Casimir bounds for Mn₁₁ as an 11-site fragment of the simple cubic lattice

Sites 1, 2, 3, 5, 7, 8, 10, 11 are Mn³⁺ (s = 2); sites 4, 6, 9 are Mn²⁺ (s = 5/2). H = Σ J Sᵢ·Sⱼ over 15 bonds (model values, cm⁻¹):
J = 4 on 1–2, 3–7, 4–6, 4–9, 5–10, 8–10, 10–11
J = −4 on 1–4, 2–6, 3–4, 5–6, 6–11, 7–9, 8–9, 9–11
Bound E₀, the lowest of its 8.4×10⁷ energies, by splitting H into solvable pieces.

Bounds, including those in the coupled state's steps, are rounded outwards (lower ones down, upper ones up). Gaps, the slack and its shares come from the printed numbers.

If H is a sum of pieces, E₀ is at least the sum of their lowest eigenvalues. S(A) sums the spins on the sites A, so S(A)² = Σ s(s+1) + 2Σ Sᵢ·Sⱼ. Two such spins of sizes a and b, coupled to c (written a ⊗ b → c), have S(A)·S(B) = [c(c+1) − a(a+1) − b(b+1)]/2. Images are under (1 3)(2 7)(5 8)(6 9).

Minimizing each bond, E₀ ≥ −5×4×2×(2 + 1) − 8×4×2×(5/2) − 2×4×(5/2)×(5/2 + 1) = −350. That would need S₁₀·S(5,8,11) = −3×6 = −18, below its minimum −14.

A star is a site with some of its neighbours. A linear program shares the couplings among stars:
  4 S₁₀·S(5,8,11) ≥ −4×2×(6 + 1) = −56
  4 S₄·S(6,9) ≥ −4×(5/2)×(5 + 1) = −60
  4 S₁·S₂ ≥ −4×2×(2 + 1) = −24; likewise S₃·S₇
  −4 S₁·S₄ ≥ −4×2×(5/2) = −20; likewise S₃·S₄
  −4 S₂·S₆ ≥ −4×2×(5/2) = −20; likewise S₇·S₉
  −4 S₅·S₆ ≥ −4×2×(5/2) = −20; likewise S₈·S₉
  −4 S₆·S₁₁ ≥ −4×(5/2)×2 = −20; likewise S₉·S₁₁
So E₀ ≥ −56 − 60 − 2×24 − 2×20 − 2×20 − 2×20 − 2×20 = −324. Bicliques such as S(1,6)·S(2,4) gain nothing.

Any state's mean energy bounds E₀ from above. A collinear state with 2, 5…9, 11 down satisfies every bond and gives −2×25 − 8×20 − 5×16 = −290. In a coupled state Sᵢ acts as gᵢS(A) (projection theorem), with g = 1 at first. Joining A to B adds the energy K times the product S(A)·S(B), where K = Σ J gᵢgⱼ over the bonds between them:
  Align S(1,3,4) to 13/2: g = 4/13 for s = 2 and 5/13 for s = 5/2, inner bonds −2×4×5 = −40.
  Align S(2,7,9) to 13/2: g = 4/13 for s = 2 and 5/13 for s = 5/2, inner bonds −4×5 = −20.
  Align S(5,6,8,11) to 17/2: g = 4/17 for s = 2 and 5/17 for s = 5/2, inner bonds −2×4×5 = −40.
  S(5,6,8,11) with S₁₀, 17/2 ⊗ 2 → 13/2: product (48.75 − 80.75 − 6)/2 = −19, K = 3×4×(4/17) = 48/17, energy −912/17; g scales by (80.75 − 19)/48.75 = 19/15 and −4/15.
  S(2,7,9) with S(5,6,8,10,11), 13/2 ⊗ 13/2 → 13: product (182 − 48.75 − 48.75)/2 = 42.25, K = −4×(4/13)×(19/51) − 2×4×(76/255)×(5/13) = −304/221, energy −988/17; g scales by 1/2 and 1/2.
  S(1,3,4) with S(2,5…11), 13/2 ⊗ 13 → 13/2: product (48.75 − 48.75 − 182)/2 = −91, K = 2×4×(2/13)×(4/13) + 4×(19/102)×(5/13) + 4×(5/26)×(5/13) = 8284/8619, energy < −87.46.
So E₀ ≤ −2×40 − 20 − 912/17 − 988/17 − 87.46 < −299.22, with S = 13/2.

method | certified E₀ | relative gap to −306.68
15 bonds | ≥ −350.00 | 14%
+ 47 stars | ≥ −324.00 | 5.6%
+ 5 bicliques | ≥ −324.00 | 5.6%
+ mixtures of S(A)², S(B)², S(A)·S(B) on pairs, ≤ 6 connected sites, stars or bicliques (0.2 s) | ≥ −324.00 | 5.6%
SDP, ⟨O†O⟩ ≥ 0 for O linear in the spins (31 moments, <0.1 s) | ≥ −421.87 | 38%
SDP, O quadratic (827 moments, 0.6 s) | ≥ −306.97 | 0.095%
collinear | ≤ −290.00 | 5.4%
coupled | ≤ −299.22 | 2.4%
matrix-product state (80 multiplets kept, S = 13/2, 2 s) | ≤ −306.68 | 0

Uncertified ⟨Sᵢ·Sⱼ⟩, averaged over images, in the matrix-product state (coupled state in brackets): −4.99 (−4.31) on 1–2, 4.81 (5.00) on 1–4, 4.86 (4.92) on 2–6, −7.03 (−6.63) on 4–6, 4.87 (4.92) on 5–6, −4.62 (−4.47) on 5–10, 4.91 (4.92) on 6–11, −4.48 (−4.47) on 10–11. The last split's slack, −306.68 + 324 = 17.32, divides among its pieces by how far their means in that state (from unrounded correlations) exceed their minima:
piece | mean | minimum | share with images
4 S₁·S₂ | −19.97 | −24 | 47%
4 S₄·S(6,9) | −56.24 | −60 | 22%
−4 S₁·S₄ | −19.25 | −20 | 9%
−4 S₂·S₆ | −19.43 | −20 | 7%
4 S₁₀·S(5,8,11) | −54.9 | −56 | 6%
−4 S₅·S₆ | −19.46 | −20 | 6%
−4 S₆·S₁₁ | −19.66 | −20 | 4%
Rounding makes the shares total 101%.